Seven quantum particles joined as a network of 14 bonds: bounds from springs

Seven distinguishable particles of mass 1 move in the three-dimensional continuum at zero total momentum. They are bonded along 12, 16, 17, 25, 27, 34, 35, 36, 37, 45, 46, 47, 56, 67, and H = Σpᵢ²/2mᵢ + Σ_bonds v(r), with ħ = 1. Bound the ground-state energy E for v = −1/r and v = r⁴.

Bounds are rounded outwards (lower ones down, upper ones up), and the constants in their formulas in the safe direction. Percentages come from the printed numbers.

If the kinetic energy is at least Σap², with each p conjugate to its bond, then E is at least the sum of the lowest levels e(a) of ap² + v. The naive split divides each particle's 1/2m equally among its bonds. Any springs kr²/2 on the bonds give a split that wastes nothing: if their ground state has ⟨r²⟩ = (3/2)D on a bond, then a = kD²/2 and p = Σₗ⟨rₗ·r⟩pₗ/⟨r²⟩ (optimized Hall–Post). In the tables D, a and e are rounded down in turn, and sums count each bond of a row. For k = 1 the normal modes' z = ω² solve (z − 5)(z − 6)(z⁴ − 17z³ + 103z² − 263z + 238) = 0, and are 2.22, 3.41, 4.72, 5, 6, 6.64, so Σω = ΣD ≈ 12.77.
bonds | naive a | D | a
12 | 1/6 + 1/6 = 1/3 | 1.01894 | 0.51911
16 | 1/6 + 1/10 = 4/15 | 0.95743 | 0.45833
17 | 1/6 + 1/10 = 4/15 | 0.93275 | 0.43501
25 | 1/6 + 1/8 = 7/24 | 1.00467 | 0.50468
27 | 1/6 + 1/10 = 4/15 | 0.94533 | 0.44682
34 | 1/8 + 1/8 = 1/4 | 0.89442 | 0.39999
35, 45 | 1/8 + 1/8 = 1/4 | 0.90936 | 0.41346
36, 46 | 1/8 + 1/10 = 9/40 | 0.86504 | 0.37414
37, 47 | 1/8 + 1/10 = 9/40 | 0.88345 | 0.39024
56 | 1/8 + 1/10 = 9/40 | 0.87632 | 0.38396
67 | 1/10 + 1/10 = 1/5 | 0.82863 | 0.34331

For v = −1/r, scaling gives e(a) = −0.25/a. The best springs obey k ∝ 1/D^(3/2), solved by iteration (0.06 s) and rounded.
bond | naive e | e at k = 1 | tuned k | D | a | e
12 | −0.7500 | −0.4816 | 0.56 | 1.2969 | 0.4709 | −0.5309
16 | −0.9375 | −0.5455 | 0.69 | 1.1223 | 0.4345 | −0.5754
17 | −0.9375 | −0.5747 | 0.71 | 1.1039 | 0.4326 | −0.5780
25 | −0.8572 | −0.4954 | 0.6 | 1.2322 | 0.4554 | −0.5490
27 | −0.9375 | −0.5596 | 0.67 | 1.1458 | 0.4398 | −0.5685
34 | −1.0000 | −0.6251 | 0.9 | 0.9428 | 0.3999 | −0.6252
35 (×2) | −1.0000 | −0.6047 | 0.84 | 0.9882 | 0.4101 | −0.6097
36 (×2) | −1.1112 | −0.6682 | 0.96 | 0.9038 | 0.3920 | −0.6378
37 (×2) | −1.1112 | −0.6407 | 0.9 | 0.9403 | 0.3978 | −0.6285
56 | −1.1112 | −0.6512 | 0.89 | 0.9488 | 0.4005 | −0.6243
67 | −1.2500 | −0.7283 | 1 | 0.8781 | 0.3855 | −0.6486
Summing over bonds gives E ≥ −14.2257 (naive), −8.4886 (k = 1) and −8.4519 (tuned k). Parabolas α + 0.191 kr²/2 that touch v lie above it, so envelope theory gives Σα + (3/2)Σω ≤ −11.2618 + 17.1764 × √0.191, and E ≤ −3.7551. A Gaussian with variances sD has ⟨H⟩ ≤ 4.2941/s − 11.098/√s, so E ≤ −7.1706 at s = 0.599. Write it as exp(−ρ²/4s). Any function of this hyperradius ρ sees at most −0.95425∇² − 45.090/ρ in 18 dimensions, the operator that reproduces those terms, so E ≤ −7.3722.
Thus −8.4519 ≤ E ≤ −7.3722. Relative to the best upper bound, the three splits fall short by 93%, 15% and 15%, and the envelope misses by 49%. Tuning the springs closes 3% of the gap left at k = 1.

For v = r⁴, scaling gives e(a) ≥ 3.79967 a^(2/3). The best springs obey k ∝ D, solved by iteration (0.06 s) and rounded.
bond | naive e | e at k = 1 | tuned k | D | a | e
12 | 1.826 | 2.45425 | 1 | 1.03177 | 0.53227 | 2.49555
16 | 1.574 | 2.25873 | 0.96 | 0.98750 | 0.46807 | 2.29062
17 | 1.574 | 2.18145 | 0.93 | 0.96388 | 0.43201 | 2.17140
25 | 1.671 | 2.40855 | 0.99 | 1.02369 | 0.51873 | 2.45305
27 | 1.574 | 2.22075 | 0.94 | 0.97250 | 0.44450 | 2.21306
34 | 1.507 | 2.06274 | 0.91 | 0.93968 | 0.40176 | 2.06882
35 (×2) | 1.507 | 2.10879 | 0.92 | 0.95004 | 0.41518 | 2.11464
36 (×2) | 1.405 | 1.97288 | 0.89 | 0.91329 | 0.37117 | 1.96243
37 (×2) | 1.405 | 2.02908 | 0.9 | 0.92987 | 0.38909 | 2.02509
56 | 1.405 | 2.00725 | 0.89 | 0.91960 | 0.37632 | 1.98054
67 | 1.299 | 1.86295 | 0.85 | 0.87730 | 0.32710 | 1.80384
Summing over bonds gives E ≥ 21.064 (naive), 29.67817 (k = 1) and 29.68120 (tuned k). Parabolas α + 3.37 kr²/2 that touch v lie below it, so envelope theory gives Σα + (3/2)Σω ≥ −8.440 + 18.405 × √3.37, and E ≥ 25.347. A Gaussian with variances sD has ⟨H⟩ ≤ 4.6015/s + 189.96 s², so E ≤ 30.056 at s = 0.23. Functions of its hyperradius see at most −1.0226∇² + 0.52767 ρ⁴ in 18 dimensions, so E ≤ 29.958.
Thus 29.68120 ≤ E ≤ 29.958. Relative to the best upper bound, the three splits fall short by 30%, 0.93% and 0.92%, and the envelope misses by 15%. Tuning the springs closes 1% of the gap left at k = 1.